BH⁵⁺ at a bond length of 4, 4dσ state: a lower bound for an excited state, by cutting at its nodes

An electron moves around two fixed nuclei on the z axis: A, of charge 5, at z = −2, and B, of charge 1, at z = 2. The boron nucleus is A, not B. The electron's distances are a from A and b from B. In atomic units, without the constant Coulomb energy between A and B,
  H = −∇²/2 + V, with V = −5/a − 1/b.
Use the prolate spheroidal coordinates λ = (a + b)/4 and μ = (a − b)/4, and let p = λ² − μ², so that λ ≥ 1, −1 ≤ μ ≤ 1 and V = 2μ/p − 3λ/p. The eigenfunctions with angular momentum 0 about the axis can be taken to be a function of λ times a function of μ. E is the energy of the one with one node in λ and two nodes in μ, named here by its united-atom limit. Numerically, E ≈ −1.06289 (computed). The task is to prove E ≥ −1.065 without a basis set.

On functions of λ and μ, 8p(H + 1.065) acts as the sum of
  L = −(λ² − 1)∂²/∂λ² − 2λ∂/∂λ + 8.52λ² − 24λ and
  M = −(1 − μ²)∂²/∂μ² + 2μ∂/∂μ + 16μ − 8.52μ².
Let F be L's eigenvalue with one node, and G be M's with two nodes. If −1.065 is replaced by a higher energy, F + G falls, because p > 0, and it vanishes at E. So the claim is that F + G ≥ 0. Numerically F ≈ −5.5385 and G ≈ 5.5815, so the two lower bounds can afford to lose 0.0430 between them.

To bound an eigenvalue with n nodes, cut the range at any n points. Vanishing there is n conditions, so by the min–max principle the eigenvalue is at least the lowest of the pieces' own lowest eigenvalues, for functions that vanish at the cuts. Nothing is lost if the cuts are at the true nodes. By Barta's inequality, a piece's lowest eigenvalue is at least the infimum of w = Lφ/φ, or Mφ/φ, for any smooth φ that is positive inside it. Take φ to be exp(−S) times a factor that vanishes at the cuts, with separate coefficients in S on each piece. Each round works on one variable, and first tries moving its cuts, if any are free to move. If there are none, or that wins back too little of the loss, it adds a term instead. The terms to try are drawn at random from a short list, with some constants sized from the computed mean of λ on its outermost piece. They are judged by the total over the pieces, since moving the cuts can share out a gain. Optimized values are only computed. The losses come from the printed numbers, as does the final percentage, which is rounded up.

A hydrogen-like 4d orbital with this energy has its radial node at r ≈ 2.06. At that distance from the axis in the midplane, λ = √(1 + 0.25r²), so first cut at λ = 1.4.
On 1 ≤ λ ≤ 1.4, with φ = (1.4 − λ) exp(−αλ),
  w = −α²(λ² − 1) + (2α − 24)λ + 8.52λ² − 2α(λ² − 1)/(1.4 − λ) + 2λ/(1.4 − λ).
The best choice is α ≈ 1.30, for which inf w ≈ −8.07.
On λ ≥ 1.4, with φ = (λ − 1.4) exp(−αλ),
  w = −α²(λ² − 1) + (2α − 24)λ + 8.52λ² + 2α(λ² − 1)/(λ − 1.4) − 2λ/(λ − 1.4).
The best choice is α ≈ 2.05, for which inf w ≈ −4.57.

First cut μ at the nodes of the united atom's spherical harmonic, μ = −0.58 and 0.58. With only μ in S, some piece has no bound (computed), so include μ² too.
On −1 ≤ μ ≤ −0.58, with φ = (−0.58 − μ) exp(−αμ − βμ²),
  w = 2β(1 − μ²) + (16 − 2α)μ − (4β + 8.52)μ² − 2α(1 − μ²)/(−0.58 − μ) − 2μ/(−0.58 − μ) − 4βμ(1 − μ²)/(−0.58 − μ) − (1 − μ²)(α + 2βμ)².
The best choice is α ≈ −0.808 and β ≈ −1.45, for which inf w ≈ −15.8.
On −0.58 ≤ μ ≤ 0.58, with φ = (0.58 + μ)(0.58 − μ) exp(−αμ − βμ²),
  w = 2β(1 − μ²) + (16 − 2α)μ − (4β + 8.52)μ² − (6μ² − 2)/((0.58 + μ)(0.58 − μ)) − 4αμ(1 − μ²)/((0.58 + μ)(0.58 − μ)) − 8βμ²(1 − μ²)/((0.58 + μ)(0.58 − μ)) − (1 − μ²)(α + 2βμ)².
The best choice is α ≈ 0.716 and β ≈ −0.628, for which inf w ≈ 3.2.
On 0.58 ≤ μ ≤ 1, with φ = (μ − 0.58) exp(−αμ − βμ²),
  w = 2β(1 − μ²) + (16 − 2α)μ − (4β + 8.52)μ² + 2α(1 − μ²)/(μ − 0.58) + 2μ/(μ − 0.58) + 4βμ(1 − μ²)/(μ − 0.58) − (1 − μ²)(α + 2βμ)².
The best choice is α ≈ −0.849 and β ≈ 0.121, for which inf w ≈ 13.5.

Round 1. The bounds lose 2.5 on F and 21 on G, so work on G. The lowest piece is −1 ≤ μ ≤ −0.58. A piece's level rises as it shrinks, so adjust the cuts numerically, towards equal bounds. Rounded, the new cuts are at μ = −0.903 and −0.435, and inf w on the pieces is 5.16, 5.11 and 5.11.

Round 2. The bounds lose 2.5 on F and 0.47 on G, so work on F. The lowest piece is 1 ≤ λ ≤ 1.4. A piece's level rises as it shrinks, so adjust the cut numerically, towards equal bounds. Rounded, the new cut is at λ = 1.32, and inf w on the pieces is −6.17 and −6.10.

Round 3. The bounds lose 0.63 on F and 0.47 on G, so work on F. An attempt to move the cut gains little. The piece whose bound is furthest below its own computed level is λ ≥ 1.32, where the best S is about 2.1λ, for which w is 0.15, −4.78, −6.10, −0.64 and 38.09 at λ = 1.4, 1.6, 2, 3.1 and 5.2. Try another term in S:
  term | inf w on each piece
  λ³ | −6.07, −6.10
  λ² | −6.07, −6.10
  ln(3 + λ) | −6.06, −5.62
On the unbounded piece, λ² or λ³ would send w to −∞, so neither is ever used there, and the last entry in such a row is just the old bound.
Keep ln(3 + λ), which has the highest total, so that S = αλ + β ln(3 + λ).

Round 4. The bounds lose 0.52 on F and 0.47 on G, so work on F. The lowest piece is 1 ≤ λ ≤ 1.32. A piece's level rises as it shrinks, so adjust the cut numerically, towards equal bounds. Rounded, the new cut is at λ = 1.31, and inf w on the pieces is −5.757 and −5.808.

Round 5. The bounds lose 0.27 on F and 0.47 on G, so work on G. An attempt to move the cuts gains little. The piece whose bound is furthest below its own computed level is −0.435 ≤ μ ≤ 1, where the best S is about 1.684μ + 0.1μ², for which w is 45.66, 5.11, 5.54, 5.80 and 5.40 at μ = −0.4, 0, 0.3, 0.6 and 0.9. Try another term in S:
  term | inf w on each piece
  μ³ | 5.17, 5.12, 5.61
  1/(2 + μ) | 5.17, 5.12, 5.67
  μ⁶ | 5.17, 5.11, 5.32
Keep 1/(2 + μ), which has the highest total, so that S = αμ + βμ² + γ/(2 + μ).

Round 6. The bounds lose 0.27 on F and 0.46 on G, so work on G. The lowest piece is −0.903 ≤ μ ≤ −0.435. A piece's level rises as it shrinks, so adjust the cuts numerically, towards equal bounds. Rounded, the new cuts are at μ = −0.90425 and −0.4455, and inf w on the pieces is 5.546, 5.545 and 5.545.

Round 7. The bounds lose 0.27 on F and 0.037 on G, so work on F. An attempt to move the cut gains little. The piece whose bound is furthest below its own computed level is λ ≥ 1.31, where the best S is about 2.918λ − 4 ln(3 + λ), for which w is −5.28, −5.81, −3.34 and 8.48 at λ = 1.6, 2, 3.1 and 5.2. Try another term in S:
  term | inf w on each piece
  1/(1 + λ) | −5.750, −5.385
  1/(3 + λ) | −5.750, −5.395
  ln(1 + λ) | −5.749, −5.388
Keep 1/(1 + λ), which has the highest total, so that S = αλ + β ln(3 + λ) + γ/(1 + λ).

Round 8. The bounds lose 0.21 on F and 0.037 on G, so work on F. The lowest piece is 1 ≤ λ ≤ 1.31. A piece's level rises as it shrinks, so adjust the cut numerically, towards equal bounds. Rounded, the new cut is at λ = 1.3037, and inf w on the pieces is −5.5490 and −5.5486.

Round 9. The bounds lose 0.011 on F and 0.037 on G, so work on G. An attempt to move the cuts gains little. The piece whose bound is furthest below its own computed level is −0.4455 ≤ μ ≤ 1, where the best S is about 3.61502μ − 0.5224μ² + 8.2/(2 + μ), for which w is 7.865, 5.581, 5.547, 5.636 and 5.638 at μ = −0.4, −0.1, 0.3, 0.6 and 0.9. Try another term in S:
  term | inf w on each piece
  μ⁴ | 5.547, 5.547, 5.558
  μ³ | 5.547, 5.547, 5.553
  ln(2 − μ) | 5.547, 5.547, 5.561
  ln(2 + μ) | 5.547, 5.547, 5.549
Keep ln(2 − μ), which has the highest total, so that S = αμ + βμ² + γ/(2 + μ) + δ ln(2 − μ).

Round 10. The bounds lose 0.011 on F and 0.035 on G, so work on G. The lowest piece is −0.90425 ≤ μ ≤ −0.4455. A piece's level rises as it shrinks, so adjust the cuts numerically, towards equal bounds. Rounded, the new cuts are at μ = −0.9043 and −0.4458, and inf w on the pieces is 5.5624, 5.5566 and 5.5573.

The bounds are now about −5.5490 and 5.5566, whose sum is safely positive. So it is enough to prove F ≥ −5.553 and G ≥ 5.553. On each piece, try subsets of the terms, and keep the fewest that leave room for rounding. Round their coefficients one at a time, optimizing the rest again. With these rounded coefficients, each piece's inequality is one for a polynomial on an interval, and is proved by Bernstein subdivision:
  1 ≤ λ ≤ 1.3037: φ = (1.3037 − λ) exp(−S) with S = 2.422λ + 3/(1 + λ) gives w ≥ −5.553
  λ ≥ 1.3037: φ = (λ − 1.3037) exp(−S) with S = 2.916λ − 2.5 ln(3 + λ) + 2.5/(1 + λ) gives w ≥ −5.553
  −1 ≤ μ ≤ −0.9043: φ = (−0.9043 − μ) exp(−S) with S = −81.193μ − 9.56μ² − 200 ln(2 − μ) gives w ≥ 5.553
  −0.9043 ≤ μ ≤ −0.4458: φ = (0.9043 + μ)(−0.4458 − μ) exp(−S) with S = 3.019μ + 0.69 ln(2 − μ) gives w ≥ 5.553
  −0.4458 ≤ μ ≤ 1: φ = (0.4458 + μ) exp(−S) with S = 3.625μ − 0.3μ² + 7/(2 + μ) + 0.6 ln(2 − μ) gives w ≥ 5.553
Hence F + G ≥ 0, and E ≥ −1.065, which is within 0.20% of the computed E.